Density-matrix conditions for an open chain of 8 sites in the Hubbard model

The eight sites have one orbital each, and the seven bonds are 1–2–…–8. The Hamiltonian is H = −t Σ hᵢⱼ + U Σ nᵢ↑nᵢ↓, where hᵢⱼ = Σσ (c†ᵢσ cⱼσ + h.c.) hops along a bond. Here t = 1 and U = 4, so energies are in units of t.

We bound E₀, the lowest energy of this finite lattice model with four electrons and any spin, by minimizing ⟨H⟩ under conditions that every two-electron density matrix obeys. The dual solutions are verified in interval arithmetic.

Bounds are rounded outwards (lower ones down, upper ones up). Gaps, gains and their percentages come from the printed numbers, and those marked ≤ are rounded up.

The one-electron levels are ±1.879, ±1.532, ±1 and ±0.347, so four free electrons close a shell below a gap of 0.532. The best determinant found, which breaks spin symmetry with |n↑ − n↓| up to 0.44, gives E₀ ≤ −5.1022 and a Lanczos vector of spin 0 over 784 determinants gives E₀ ≤ −5.6344, a correlation energy of 0.5322.

Averaged over spin rotations and the symmetry (1↔8, 2↔7, 3↔6, 4↔5), the one- and two-electron density matrices have 580 distinct entries, which fix ⟨H⟩ and are tied by ⟨Σnᵢ⟩ = 4 and ⟨c†c(Σnᵢ − 4)⟩ = 0. Condition D asks for ⟨A†A⟩ ≥ 0 for every combination A of products cc, which gives blocks of 36 singlet and 28 triplet pairs. Alone, it lets all 6 electron pairs take the ground state of two electrons with the one-body terms divided by 3. That energy is at least −1.1496 for a singlet and −1.1372 for a triplet, so E₀ ≥ 6×(−1.1496) = −6.8976. This puts 3.14 electrons in one orbital.

Q does the same for c†c†, and G for c†c less a constant, with 64 charge and 64 spin operators. T1 and T2 ask for ⟨A†A + AA†⟩ ≥ 0 with A made of ccc or of c†cc, in which three-electron terms cancel; T2 has 512 spin-½ and 224 spin-3/2 operators. Symmetry splits the blocks further.

conditions | largest block | seconds | E₀ ≥ | gap/correlation energy
DQ | 20 | 0.2 | −6.086 | 85%
DG | 32 | 0.3 | −5.7035 | 13%
DQG | 32 | 0.5 | −5.6917 | 11%
DQG + T1 | 84 | 2.0 | −5.6712 | 6.9%
DQG + T2 terms within a bond | 32 | 0.7 | −5.6911 | 11%
DQG + T2 terms on any two sites | 88 | 0.9 | −5.6733 | 7.3%
DQG + T1 + T2 | 256 | 23 | −5.6377 | 0.62%

The optima found violate the missing conditions by these lowest eigenvalues, for A with a unit vector of coefficients over distinct products of spin orbitals.

optimum | Q (singlet, triplet) | G (charge, spin) | T1 (spin ½, 3/2) | T2 (spin ½, 3/2)
D | −0.93, −0.93 | −1.4, −3.1 | −0.98, −0.98 | −3.1, −3.1
DQ | imposed | −0.10, −0.15 | −0.059, −0.048 | −0.17, −0.18
DG | −0.059, ≥ 0 | imposed | −0.066, −0.011 | −0.099, −0.038
DQG | imposed | imposed | −0.017, ≥ 0 | −0.036, −0.016
DQG + T1 | imposed | imposed | imposed | −0.015, −0.012

A most violated T2 operator at the DQG optimum has 2%, 47% and 51% of its weight on one, two and three sites. Of the 0.0540 that T1 and T2 gain together, T1 alone brings 38% and T2 within bonds 1%. Taking one block out of DQG lowers its unrounded bound by 1.139 for D's singlets, 0.128 for G's spin block, 0.022 for G's charge block, 0.012 for Q's singlets and 0.008 for D's triplets, and by under 0.001 for Q's triplets. Some of the uncertified optimal moments compare with the symmetry-averaged trial state's as follows.

moment | DQ | DQG | all five | trial state
⟨n₁⟩ | 0.335 | 0.364 | 0.370 | 0.369
⟨n₂⟩ | 0.581 | 0.569 | 0.576 | 0.577
⟨n₃⟩ | 0.579 | 0.552 | 0.555 | 0.556
⟨n₄⟩ | 0.506 | 0.515 | 0.499 | 0.498
⟨n₁↑n₁↓⟩ | 0.001 | 0.002 | 0.004 | 0.004
⟨n₂↑n₂↓⟩ | 0.011 | 0.021 | 0.025 | 0.025
⟨n₃↑n₃↓⟩ | 0.011 | 0.022 | 0.026 | 0.027
⟨n₄↑n₄↓⟩ | 0.005 | 0.015 | 0.017 | 0.017
⟨h₁₂⟩ | 0.844 | 0.870 | 0.880 | 0.882
⟨h₂₃⟩ | 1.016 | 0.935 | 0.955 | 0.957
⟨h₃₄⟩ | 0.909 | 0.888 | 0.896 | 0.896
⟨h₄₅⟩ | 0.774 | 0.793 | 0.743 | 0.738
⟨S₁·S₂⟩ | −0.070 | −0.049 | −0.056 | −0.056
⟨S₂·S₃⟩ | −0.209 | −0.146 | −0.155 | −0.157
⟨S₃·S₄⟩ | −0.120 | −0.091 | −0.085 | −0.085
⟨S₄·S₅⟩ | −0.077 | −0.079 | −0.065 | −0.064
natural occupation 1 | 1.902 | 1.858 | 1.839 | 1.837
natural occupation 2 | 1.819 | 1.697 | 1.766 | 1.776
natural occupation 3 | 0.098 | 0.234 | 0.196 | 0.191
natural occupation 4 | 0.080 | 0.102 | 0.098 | 0.097

As the electron number N varies, the first three rungs give these lower bounds.

N | best determinant | trial spin | E₀ ≤ | DQ | DG | DQG | last gap/correlation energy
2 | −3.41147 | 0 | −3.50984 | −3.50985 | −3.50985 | −3.50985 | ≤0.02%
3 | −4.487 | 1/2 | −4.743 | −4.902 | −4.781 | −4.771 | 11%
4 | −5.1022 | 0 | −5.6344 | −6.086 | −5.7035 | −5.6917 | 11%
5 | −5.206 | 1/2 | −5.967 | −6.834 | −6.184 | −6.140 | 23%
6 | −4.840 | 0 | −5.930 | −7.293 | −6.279 | −6.181 | 23%